A quantum dot of 17 unit cubes in two layers

Layer 1:
A · B C
D E F ·
G H I J

Layer 2:
· · · ·
K L M ·
N O P Q

Layers are stacked along z, with x to the right and y up the page. Bound the lowest eigenvalue λ of the continuum −∇² in the union of A to Q, with ψ = 0 on its surface. How is the kinetic energy shared between the directions?

Bounds, including the ranges in percent, are rounded outwards (lower ones down, upper ones up). Gaps and those ranges come from the printed bounds.

Enlarging the dot lowers λ, so the enclosing 4×3×2 box gives λ ≥ π²(1/16 + 1/9 + 1/4) ≥ 4.180. The ball of the same volume 17, with a radius just under 1.5951, lies lower too (Faber–Krahn), so λ ≥ π²/1.5951² ≥ 3.879. Along a wall-to-wall chord of length ℓ, the kinetic energy is at least π²/ℓ² per unit probability. Summed over the axis-parallel chords through a point, 1/ℓ² is 1/16 + 1/9 + 1/4 = 61/144 in G and I; 1/9 + 1/9 + 1/4 = 17/36 in D and F; 1/16 + 1/4 + 1/4 = 9/16 in H, N, O and P; 1/9 + 1/4 + 1/4 = 11/18 in E, K, L and M; 1/16 + 1/4 + 1 = 21/16 in J and Q; 1/9 + 1/4 + 1 = 49/36 in B; and no less in A and C. So λ ≥ 61π²/144 ≥ 4.180.

A plane section, which costs at least its own lowest level (certified separately), can replace two of the chords. Each cube then pays for its section and for the chord normal to it.

normal | sections and their lower bounds | a cheapest cube | λ ≥
x | ADGKN, BFIMP 4.69; EHLO 4.93; JQ 12.33; C 19.73 | G: 4.69 + π²/16 | 5.30
y | GHIJNOPQ 3.08; DEFKLM 3.56; BC 12.33; A 19.73 | G: 3.08 + π²/9 | 4.17
z | ABCDEFGHIJ 3.33; KLMNOPQ 3.49 | D: 3.33 + π²/4 | 5.79

The inscribed 3×2×2 box DEFGHIKLMNOP gives λ ≤ 11π²/18 ≤ 6.032. A better trial state mixes the normalized ground states of four boxes, each extended by zero: u₁ on DEFGHIKLMNOP (3×2×2, level 6.032), u₂ on GHIJNOPQ (4×1×2, level 12.96), u₃ on ADG (1×3×1, level 20.84) and u₄ on BFI (1×3×1, level 20.84). Where they overlap, (∫uᵢuⱼ, ∫∇uᵢ·∇uⱼ) is (0.534, 2.97) for u₁u₂; (0.174, 0.812) for u₁u₃ and u₁u₄; (0.0516, 0.216) for u₂u₃; (0.124, 0.521) for u₂u₄. These are rounded to the safe side, and ψ = 50u₁ + 2u₂ + u₃ + u₄ has ∫ψ² ≥ 2648.3024 and ∫|∇ψ|² ≤ 15932.868, so λ ≤ 6.017.

Hersch's method gives each shared face its own number p, and adds p∫ψ² over that face to the energy on one side and −p∫ψ² on the other, which changes nothing in total. Each cube then separates into intervals with these Robin coefficients at their ends (∞ at walls), and λ is at least the lowest cube's level. The table gives each interval's two coefficients and its ground state, with rounded constants and coordinates measured within the cube, and adds up the exact levels, each rounded down.

cube | x ends: ground state | y | z | level ≥
A | (∞, ∞): sin(πx) | (−3.73, ∞): sinh(3.73(1−y)) | (∞, ∞): sin(πz) | 9.869 − 13.881 + 9.869 = 5.857
B | (∞, 3.73): sin(2.54x) | (−3.25, ∞): sinh(3.24(1−y)) | (∞, ∞): sin(πz) | 6.467 − 10.498 + 9.869 = 5.838
C | (−3.73, ∞): sinh(3.73(1−x)) | (∞, ∞): sin(πy) | (∞, ∞): sin(πz) | −13.881 + 9.869 + 9.869 = 5.857
D | (∞, −0.45): sin(1.22x) | (0, 3.73): cos(1.25y) | (∞, 0.17): sin(1.67z) | 1.479 + 1.557 + 2.795 = 5.831
E | (0.45, 0.24): cos(0.802x − 0.51) | (0.08, ∞): sin(1.62(1−y)) | (∞, 0.05): sin(1.60z) | 0.643 + 2.624 + 2.566 = 5.833
F | (−0.24, ∞): sin(1.40(1−x)) | (−0.24, 3.25): sin(1.03(1−y) + 0.31) | (∞, 0.17): sin(1.67z) | 1.963 + 1.070 + 2.795 = 5.828
G | (∞, −0.66): sin(0.976x) | (∞, 0): sin(πy/2) | (∞, −0.02): sin(1.56z) | 0.953 + 2.467 + 2.427 = 5.847
H | (0.66, 0.49): cos(1.02x − 0.57) | (∞, −0.08): sin(1.52y) | (∞, 0.01): sin(1.58z) | 1.042 + 2.304 + 2.487 = 5.833
I | (−0.49, 2.57): sin(0.691(1−x) + 0.26) | (∞, 0.24): sin(1.71y) | (∞, −0.02): sin(1.56z) | 0.478 + 2.924 + 2.427 = 5.829
J | (−2.57, ∞): sinh(2.54(1−x)) | (∞, ∞): sin(πy) | (∞, −0.03): sin(1.55z) | −6.442 + 9.869 + 2.407 = 5.834
K | (∞, −0.6): sin(1.05x) | (0.07, ∞): sin(1.61(1−y)) | (−0.17, ∞): sin(1.45(1−z)) | 1.108 + 2.605 + 2.115 = 5.828
L | (0.6, 0.4): cos(0.956x − 0.56) | (0.04, ∞): sin(1.60(1−y)) | (−0.05, ∞): sin(1.54(1−z)) | 0.914 + 2.546 + 2.366 = 5.826
M | (−0.4, ∞): sin(1.26(1−x)) | (−0.17, ∞): sin(1.45(1−y)) | (−0.17, ∞): sin(1.45(1−z)) | 1.598 + 2.115 + 2.115 = 5.828
N | (∞, −0.64): sin(1.00x) | (∞, −0.07): sin(1.52y) | (0.02, ∞): sin(1.58(1−z)) | 1.005 + 2.325 + 2.507 = 5.837
O | (0.64, 0.46): cos(1.00x − 0.57) | (∞, −0.04): sin(1.54y) | (−0.01, ∞): sin(1.56(1−z)) | 1.000 + 2.386 + 2.447 = 5.833
P | (−0.46, 2.59): sin(0.735(1−x) + 0.28) | (∞, 0.17): sin(1.67y) | (0.02, ∞): sin(1.58(1−z)) | 0.540 + 2.795 + 2.507 = 5.842
Q | (−2.59, ∞): sinh(2.56(1−x)) | (∞, ∞): sin(πy) | (0.03, ∞): sin(1.59(1−z)) | −6.550 + 9.869 + 2.527 = 5.846

Hence λ ≥ 5.826, set by L, which beats the planes' 5.79. Subdividing tightens this. Each row below uses the optimal p on its grid for the lower bound, and Rayleigh–Ritz with piecewise triquadratic functions for the upper one. Graded parts grow as 1:3:5 from both ends.

parts per side | numbers p | functions | lower | upper | gap/upper | time
1 | 26 | 57 | 5.833 | 5.982 | 2.5% | 10 ms
2 equal | 308 | 731 | 5.867 | 5.931 | 1.1% | 40 ms
4 equal | 2864 | 7191 | 5.893 | 5.923 | 0.51% | 0.6 s
4 graded | 2864 | 7191 | 5.901 | 5.921 | 0.34% | 0.7 s
6 graded | 10116 | 25907 | 5.9096 | 5.9194 | 0.17% | 6.6 s

Let T be the ground state's kinetic energy along one axis. Multiplying that term by t is the same as dividing lengths along the axis by √t, and the new level is at most 5.9194 + (t − 1)T.

axis | t | lower | upper | hence
x | 0.64 | 5.533 | 5.551 | T ≤ 1.08
x | 1.44 | 6.338 | 6.362 | T ≥ 0.951
y | 0.64 | 5.024 | 5.040 | T ≤ 2.49
y | 1.44 | 6.954 | 6.981 | T ≥ 2.35
z | 0.64 | 5.007 | 5.028 | T ≤ 2.54
z | 1.44 | 6.992 | 7.012 | T ≥ 2.43

With 5.9096 ≤ λ ≤ 5.9194, T is 16% to 19% of λ along x (the best trial state has 17.1%), 39% to 43% of λ along y (the best trial state has 41.0%) and 41% to 43% of λ along z (the best trial state has 41.9%).